Shooting with a truncated series for a quadratic-plus-quartic potential on the line

(a) A particle on the line has H = −d²/dx² + V with V = x⁴/2 − x²/2 (ħ²/2m = 1). E₀ is its lowest energy. Enclose E₀ with a few terms of a Taylor series.
(b) As in (a), with V = x⁴ − x²/2.
(c) As in (a), with V = 2x⁴ − x²/2.

Bounds are rounded outwards (lower ones down, upper ones up). Gaps and percentages come from the rounded numbers as printed.

(a) The ground state has no node, so work among even states. By symmetry all formulas are written for x > 0.

Solve (H − E)Pφ = 0 by a series P = Σcₙxⁿ with c₀ = 1, and cut it off, leaving (H − E)Pφ = Rφ. If P > 0 and R ≥ 0, Barta's inequality gives E₀ ≥ E. If R ≤ 0 up to a first zero of P, then Pφ cut off there is a trial state, and E₀ ≤ E.

With E = 1/2 and φ = e^(−x²/4), n(n − 1)cₙ = (n − 2)cₙ₋₂ − (3/4)cₙ₋₄ + (1/2)cₙ₋₆. So c₂ = 0/2 = 0, c₄ = (−3/4)/12 = −1/16 and c₆ = (−1/4 + 1/2)/30 = 1/120. Stopping there,
  P = x⁶/120 − x⁴/16 + 1 = (x² − 6)²(x²/120 + 1/36) + 7x⁴/720 + x²/30 > 0
  R = x¹⁰/240 − 3x⁸/80 + 31x⁶/320 = (1/240)x⁶(x² − 9/2)² + x⁶/80 ≥ 0
so E₀ ≥ 1/2 = 0.5.

With E = 2/3 and φ = e^(−x²/2), n(n − 1)cₙ = (2n − 11/3)cₙ₋₂ − (3/2)cₙ₋₄ + (1/2)cₙ₋₆. So c₂ = (1/3)/2 = 1/6 and c₄ = (13/18 − 3/2)/12 = −7/108. Stopping there,
  P(3) = 1 + 3/2 − 21/4 < 0
  −R = 7x⁸/216 − 13x⁶/72 + 47x⁴/162 = (7/216)x⁴(x² − 39/14)² + 701x⁴/18144 ≥ 0 up to x = 3
so E₀ ≤ 2/3 < 0.667.

So 0.500 ≤ E₀ ≤ 0.667, a gap of 23% of the zero-point energy (0.719). Numerically (uncertified) E₀ ≈ 0.5939. On the same scale the lower bound misses it by 13%, and the upper by 10%.

(b) With E = 2/3 and φ = e^(−x²/2), n(n − 1)cₙ = (2n − 11/3)cₙ₋₂ − (3/2)cₙ₋₄ + cₙ₋₆. So c₂ = (1/3)/2 = 1/6, c₄ = (13/18 − 3/2)/12 = −7/108 and c₆ = (−175/324 − 1/4 + 1)/30 = 17/2430. Stopping there,
  P = 17x⁶/2430 − 7x⁴/108 + x²/6 + 1 = (17/2430)x²(x² − 315/68)² + 9x²/544 + 1 > 0
  R = 17x¹⁰/2430 − 61x⁸/810 + 10211x⁶/29160 = (17/2430)x⁶(x² − 183/34)² + 1828x⁶/12393 ≥ 0
so E₀ ≥ 2/3 > 0.666.

With E = 1 and φ = e^(−3x²/4), n(n − 1)cₙ = (3n − 11/2)cₙ₋₂ − (11/4)cₙ₋₄ + cₙ₋₆. So c₂ = (1/2)/2 = 1/4 and c₄ = (13/8 − 11/4)/12 = −3/32. Stopping there,
  P(3) = 1 + 9/4 − 243/32 < 0
  −R = 3x⁸/32 − 65x⁶/128 + 55x⁴/64 = (3/32)x⁴(x² − 65/24)² + 1055x⁴/6144 ≥ 0 up to x = 3
so E₀ ≤ 1.

So 0.666 ≤ E₀ ≤ 1.000, a gap of 36% of the zero-point energy (0.933). Numerically (uncertified) E₀ ≈ 0.8700. On the same scale the lower bound misses it by 22%, and the upper by 14%.

(c) With E = 1 and φ = e^(−x²/2), n(n − 1)cₙ = (2n − 4)cₙ₋₂ − (3/2)cₙ₋₄ + 2cₙ₋₆. So c₂ = 0/2 = 0, c₄ = (−3/2)/12 = −1/8 and c₆ = (−1 + 2)/30 = 1/30. Stopping there,
  P = x⁶/30 − x⁴/8 + 1 = (x² − 4)²(x²/30 + 127/2040) + (27/340)(x² − 2/9)² > 0
  R = x¹⁰/15 − 3x⁸/10 + 47x⁶/80 = (1/15)x⁶(x² − 9/4)² + x⁶/4 ≥ 0
so E₀ ≥ 1.

With E = 13/10 and φ = e^(−3x²/4), n(n − 1)cₙ = (3n − 29/5)cₙ₋₂ − (11/4)cₙ₋₄ + 2cₙ₋₆. So c₂ = (1/5)/2 = 1/10 and c₄ = (31/50 − 11/4)/12 = −71/400. Stopping there,
  P(2) = 1 + 2/5 − 71/25 < 0
  −R = 71x⁸/200 − 1101x⁶/1600 + 881x⁴/2000 = (71/200)x⁴(x² − 1)² + 7x⁶/320 + 171x⁴/2000 ≥ 0 up to x = 2
so E₀ ≤ 13/10 = 1.3.

So 1.00 ≤ E₀ ≤ 1.30, a gap of 25% of the zero-point energy (1.22). Numerically (uncertified) E₀ ≈ 1.188. On the same scale the lower bound misses it by 15%, and the upper by 9.2%.